Is there a gap in a qutrit chain with the moves 11 ↔ 20 and 12 ↔ 21?

Each site of an infinite chain has the states |0⟩, |1⟩, |2⟩, and H = Σhᵢ, where hᵢ acts on 2 consecutive sites as P₁ + P₂ + P₃, with orthogonal projectors on
P₁: 2|11⟩ − |20⟩
P₂: |12⟩ − 2|21⟩
P₃: |02⟩
Bound Δ, the infimum of the positive spectrum over all finite defects and domain walls between zero-energy states.

All bounds are rounded outwards (lower ones down, upper ones up). The percentage width comes from the printed bounds, as does the percentage after “at least”, which is rounded down.

The moves conserve the count N(1) + 2N(2). Up to period 3, the repeating patterns on which no term acts are 0, 2, 01 and 001.

Upper bounds. H maps a finite defect in such patterns only to other shapes and positions of it, and any positive level among these is at least Δ (z is the Bloch phase per step, tried at ±1). A search of hundreds of defects for low levels gave these examples:
- …000 2 000… and …000 11 000… form a closed class, which stays in place. On it 5H = [[6,−2], [−2,4]]. Here the lowest level is (5 − √5)/5 ≤ 0.5528.
- …222 1 222… only hops, in steps of 1. On it 5H = 5 − 2z − 2z⁻¹. At z = 1 this is 1/5.
- …000 12 000…, …000 21 000…, …000 111 000… and …000 201 000… form a closed class, which stays in place. On it 5H = [[2,−2,−2,0], [−2,9,0,0], [−2,0,8,−2], [0,0,−2,6]]. Here the lowest level is (5 − √17)/5 ≤ 0.1754.
- …222 000… reaches more than 1000 shapes. Keeping 3, 10, 40, 200, 1000 of them, always adding the narrowest neighbour (widths up to 3, 4, 5, 7, 8), and minimizing ⟨H²⟩/⟨H⟩, which ignores zero modes, gives Δ ≤ 0.101, 0.0872, 0.0864, 0.0863, 0.0863.

On 3 sites, h₁+h₂ splits the strings on which it acts into connected classes:
002 (and 2 more with this spectrum): 1
011 020: [[4,−2], [−2,6]]/5, characteristic polynomial 5x² − 10x + 4, eigenvalues (5 − √5)/5, (5 + √5)/5
012 021: [[1,−2], [−2,9]]/5, characteristic polynomial 5x² − 10x + 1, eigenvalues (5 − 2√5)/5, (5 + 2√5)/5
110 200: [[4,−2], [−2,1]]/5, eigenvalues 0, 1
111 120 201 210: [[8,−2,−2,0], [−2,2,0,−2], [−2,0,1,0], [0,−2,0,4]]/5, characteristic polynomial x(x − 1)(25x² − 50x + 8), eigenvalues 0, (5 − √17)/5, 1, (5 + √17)/5
112 121 202 211 220: [[5,−2,−2,0,0], [−2,5,0,−2,0], [−2,0,6,0,0], [0,−2,0,8,−2], [0,0,0,−2,1]]/5, characteristic polynomial (x − 1)(625x⁴ − 2500x³ + 3025x² − 1050x + 64), eigenvalues 0.0769, 0.445, 1, 1.55, …
122 212 221: [[1,−2,0], [−2,5,−2], [0,−2,4]]/5, eigenvalues 0, 3/5, 7/5

Lower bounds. Let εₘ be the least nonzero level of m consecutive terms with open ends. Terms more than 1 apart commute, so their products are ≥ 0, and ‖h‖ ≤ 1. Squaring the block and adding its translates, as Knabe did, then gives Δ ≥ (mεₘ − 1)/(m − 1), which no length below makes positive. More flexibly, a semidefinite program makes Σᵢⱼhᵢhⱼ/(m − |i − j|) − γΣhᵢ/m + Y⊗1 − 1⊗Y ≥ 0 on the block, where Y acts on the excited states of m − 1 terms, within each class of strings that they connect. Over all translates Y cancels and only distant products are missing, so H² ≥ γH and Δ ≥ γ.
m | largest matrix | εₘ ≥ | in the class of | unknowns in Y | γ | seconds
2 | 5 | 0.0769 | 112 | 3 | fails (≈ −0.77) | 0.02
3 | 12 | 0.0547 | 1112 | 34 | 0.00167 | 0.1
4 | 30 | 0.0550 | 11111 | 237 | 0.0790 | 0.3
5 | 76 | 0.0550 | 111110 | 1526 | 0.0851 | 2
6 | 196 | 0.0550 | 1111100 | – | not run | 0.1

What mattered at m = 5. Each version of that inequality is limited by a worst block state (uncertified), whose products at distance 0, 1, … add up to about the best γ, in units of its energy. With Y = 0 it has 49, 50, 1, ≈0, ≈0% of its energy on successive terms (averaged over degenerate states), whereas Y forces equal shares.
version | % of its energy in the leading parts of h | products by distance | γ
Y = 0 | P₂: 55, P₁: 42, P₃: 3 | 1.000, −1.156, 0.0003, ≈0, ≈0 | none
no products beyond distance 1 | P₁: 68, P₂: 32, the rest: <1 | 1.000, −1.197 | none
full | P₂: 60, P₁: 40, the rest: <1 | 1.0000, −0.9698, 0.0518, 0.0030, 0.0002 | 0.0851

So 0.0851 ≤ Δ ≤ 0.0863, a width of 1.4% of the upper bound. The level ε₆ ≤ 0.0551, with 15, 58, 27, <1, ≈0, ≈0% of its energy on successive terms (averaged over its degenerate states), lies at least 35% below Δ: the ends put it inside the bulk gap.